Rotating before bounding: a multi-spin Ising model in a transverse field on a strip of three triangles

Each site has a spin ½ with Pauli matrices X, Y, Z, and a string is a product of these. Enclose the lowest eigenvalue E₀ of
  (a) H = 4Z₁Z₂Z₃ + 4Z₂Z₃Z₄ + 4Z₃Z₄Z₅ − X₁ − X₂ − X₃ − X₄ − X₅
  (b) H = −4Z₁Z₂Z₃ − 3Z₂Z₃Z₄ − 4Z₃Z₄Z₅ − X₁ − X₂ − X₃ − X₄ − X₅

Bounds, including intermediate ones, are rounded outwards (lower ones down, upper ones up). Percentages come from the rounded numbers as printed.

(a) A sum Σ aP of mutually anticommuting strings squares to Σ a², so it is at least −√(Σ a²). Splitting the terms into such groups,
  −X₃ + 4Z₁Z₂Z₃ ≥ −√(1 + 16) = −√17
  −X₄ + 4Z₂Z₃Z₄ ≥ −√(1 + 16) = −√17
  −X₅ + 4Z₃Z₄Z₅ ≥ −√(1 + 16) = −√17
  −X₁ − X₂ ≥ −2 (term by term)
and E₀ ≥ −2 − 3√17 ≥ −14.3694.

A unitary U = exp(iθG/2) keeps the spectrum but changes this bound, so G and θ can be chosen to improve it. A string P that anticommutes with G becomes U†PU = cP + i·sPG, where c = cos θ and s = sin θ. G = Y₁Z₂Z₃ with c = 0.96, s = 0.28 sends
  4Z₁Z₂Z₃ → 3.84Z₁Z₂Z₃ + 1.12X₁, −X₁ → −0.96X₁ + 0.28Z₁Z₂Z₃, −X₂ → −0.96X₂ − 0.28Y₁Y₂Z₃, −X₃ → −0.96X₃ − 0.28Y₁Z₂Y₃
and gives H′ = 4.12Z₁Z₂Z₃ + 0.16X₁ + 4Z₂Z₃Z₄ + 4Z₃Z₄Z₅ − 0.96X₂ − 0.28Y₁Y₂Z₃ − 0.96X₃ − 0.28Y₁Z₂Y₃ − X₄ − X₅.
G = Z₃Z₄Y₅ with c = 0.96, s = 0.28 sends
  4Z₃Z₄Z₅ → 3.84Z₃Z₄Z₅ + 1.12X₅, −0.96X₃ → −0.9216X₃ − 0.2688Y₃Z₄Y₅, −0.28Y₁Z₂Y₃ → −0.2688Y₁Z₂Y₃ + 0.0784Y₁Z₂X₃Z₄Y₅, −X₄ → −0.96X₄ − 0.28Z₃Y₄Y₅, −X₅ → −0.96X₅ + 0.28Z₃Z₄Z₅
and gives H″ = 4.12Z₁Z₂Z₃ + 0.16X₁ + 4Z₂Z₃Z₄ + 4.12Z₃Z₄Z₅ + 0.16X₅ − 0.96X₂ − 0.28Y₁Y₂Z₃ − 0.9216X₃ − 0.2688Y₃Z₄Y₅ − 0.2688Y₁Z₂Y₃ + 0.0784Y₁Z₂X₃Z₄Y₅ − 0.96X₄ − 0.28Z₃Y₄Y₅.

Grouping again,
  0.16X₁ − 0.28Y₁Y₂Z₃ ≥ −0.323
  −0.96X₂ + 4.12Z₁Z₂Z₃ ≥ −4.231
  −0.9216X₃ − 0.2688Y₁Z₂Y₃ + 4.12Z₃Z₄Z₅ ≥ −4.231
  −0.96X₄ + 4Z₂Z₃Z₄ + 0.0784Y₁Z₂X₃Z₄Y₅ − 0.2688Y₃Z₄Y₅ ≥ −4.124
  0.16X₅ − 0.28Z₃Y₄Y₅ ≥ −0.323
so E₀ ≥ −13.232.

For an upper bound, use the rotated H and take the uniform mixture with Z₁Z₂Z₃ = Z₂Z₃Z₄ = Z₃Z₄Z₅ = −1. Only products of the fixed strings have nonzero means, so ⟨X₁⟩ = ⟨X₅⟩ = ⟨X₂⟩ = ⟨Y₁Y₂Z₃⟩ = ⟨X₃⟩ = ⟨Y₃Z₄Y₅⟩ = ⟨Y₁Z₂Y₃⟩ = ⟨Y₁Z₂X₃Z₄Y₅⟩ = ⟨X₄⟩ = ⟨Z₃Y₄Y₅⟩ = 0. This gives ⟨H″⟩ = 4.12·(−1) + 4·(−1) + 4.12·(−1) = −12.24.

Hence −13.232 ≤ E₀ ≤ −12.24, a gap of 8.1% of the trial energy's depth below the spectrum's mean (at 0). Numerically (uncertified) E₀ ≈ −12.5028, so the lower bound has 74% of the slack.

(b) Grouping the terms,
  −X₃ − 4Z₁Z₂Z₃ ≥ −√(1 + 16) = −√17
  −X₄ − 3Z₂Z₃Z₄ ≥ −√(1 + 9) = −√10
  −X₅ − 4Z₃Z₄Z₅ ≥ −√(1 + 16) = −√17
  −X₁ − X₂ ≥ −2 (term by term)
and E₀ ≥ −2 − √10 − 2√17 ≥ −13.4085.

G = Z₁Y₂Z₃ with c = 0.96, s = −0.28 sends
  −4Z₁Z₂Z₃ → −3.84Z₁Z₂Z₃ + 1.12X₂, −3Z₂Z₃Z₄ → −2.88Z₂Z₃Z₄ + 0.84Z₁X₂Z₄, −X₁ → −0.96X₁ + 0.28Y₁Y₂Z₃, −X₂ → −0.96X₂ − 0.28Z₁Z₂Z₃, −X₃ → −0.96X₃ + 0.28Z₁Y₂Y₃
and gives H′ = −4.12Z₁Z₂Z₃ + 0.16X₂ − 2.88Z₂Z₃Z₄ + 0.84Z₁X₂Z₄ − 4Z₃Z₄Z₅ − 0.96X₁ + 0.28Y₁Y₂Z₃ − 0.96X₃ + 0.28Z₁Y₂Y₃ − X₄ − X₅.
G = Z₂Z₃Y₄ with c = 0.96, s = −0.28 sends
  0.16X₂ → 0.1536X₂ − 0.0448Y₂Z₃Y₄, −2.88Z₂Z₃Z₄ → −2.7648Z₂Z₃Z₄ + 0.8064X₄, −4Z₃Z₄Z₅ → −3.84Z₃Z₄Z₅ + 1.12Z₂X₄Z₅, 0.28Y₁Y₂Z₃ → 0.2688Y₁Y₂Z₃ + 0.0784Y₁X₂Y₄, −0.96X₃ → −0.9216X₃ + 0.2688Z₂Y₃Y₄, −X₄ → −0.96X₄ − 0.28Z₂Z₃Z₄
and gives H″ = −4.12Z₁Z₂Z₃ + 0.1536X₂ − 0.0448Y₂Z₃Y₄ − 3.0448Z₂Z₃Z₄ − 0.1536X₄ + 0.84Z₁X₂Z₄ − 3.84Z₃Z₄Z₅ + 1.12Z₂X₄Z₅ − 0.96X₁ + 0.2688Y₁Y₂Z₃ + 0.0784Y₁X₂Y₄ − 0.9216X₃ + 0.2688Z₂Y₃Y₄ + 0.28Z₁Y₂Y₃ − X₅.

Grouping again,
  −0.96X₁ − 4.12Z₁Z₂Z₃ + 0.84Z₁X₂Z₄ ≥ −4.313
  0.1536X₂ + 0.28Z₁Y₂Y₃ + 0.2688Z₂Y₃Y₄ ≥ −0.418
  −0.9216X₃ + 0.2688Y₁Y₂Z₃ − 3.0448Z₂Z₃Z₄ ≥ −3.193
  −0.1536X₄ + 0.0784Y₁X₂Y₄ − 0.0448Y₂Z₃Y₄ ≥ −0.179
  −X₅ + 1.12Z₂X₄Z₅ − 3.84Z₃Z₄Z₅ ≥ −4.124
so E₀ ≥ −12.227.

For an upper bound, use the original H and take these blocks side by side (unnormalized, with Z = 1 on ↑):
  |↑⟩ + 7|↓⟩ on site 1, with ⟨X₁⟩ = 7/25, ⟨Z₁⟩ = −24/25
  |↓↑↓⟩ on sites 2, 3 and 4, with ⟨X₂⟩ = ⟨X₃⟩ = ⟨X₄⟩ = 0, ⟨Z₂Z₃⟩ = ⟨Z₃Z₄⟩ = −1, ⟨Z₂Z₃Z₄⟩ = 1
  |↑⟩ + 7|↓⟩ on site 5, with ⟨X₅⟩ = 7/25, ⟨Z₅⟩ = −24/25
A term's mean is the product of its parts' means in the blocks. This gives ⟨H⟩ = −4·(−24/25)·(−1) − 3 − 4·(−1)·(−24/25) − 7/25 − 7/25 = −11.24.

Hence −12.227 ≤ E₀ ≤ −11.24, a gap of 8.8% of the trial energy's depth below the spectrum's mean (at 0). Numerically E₀ ≈ −11.5450, so the lower bound has 69% of the slack.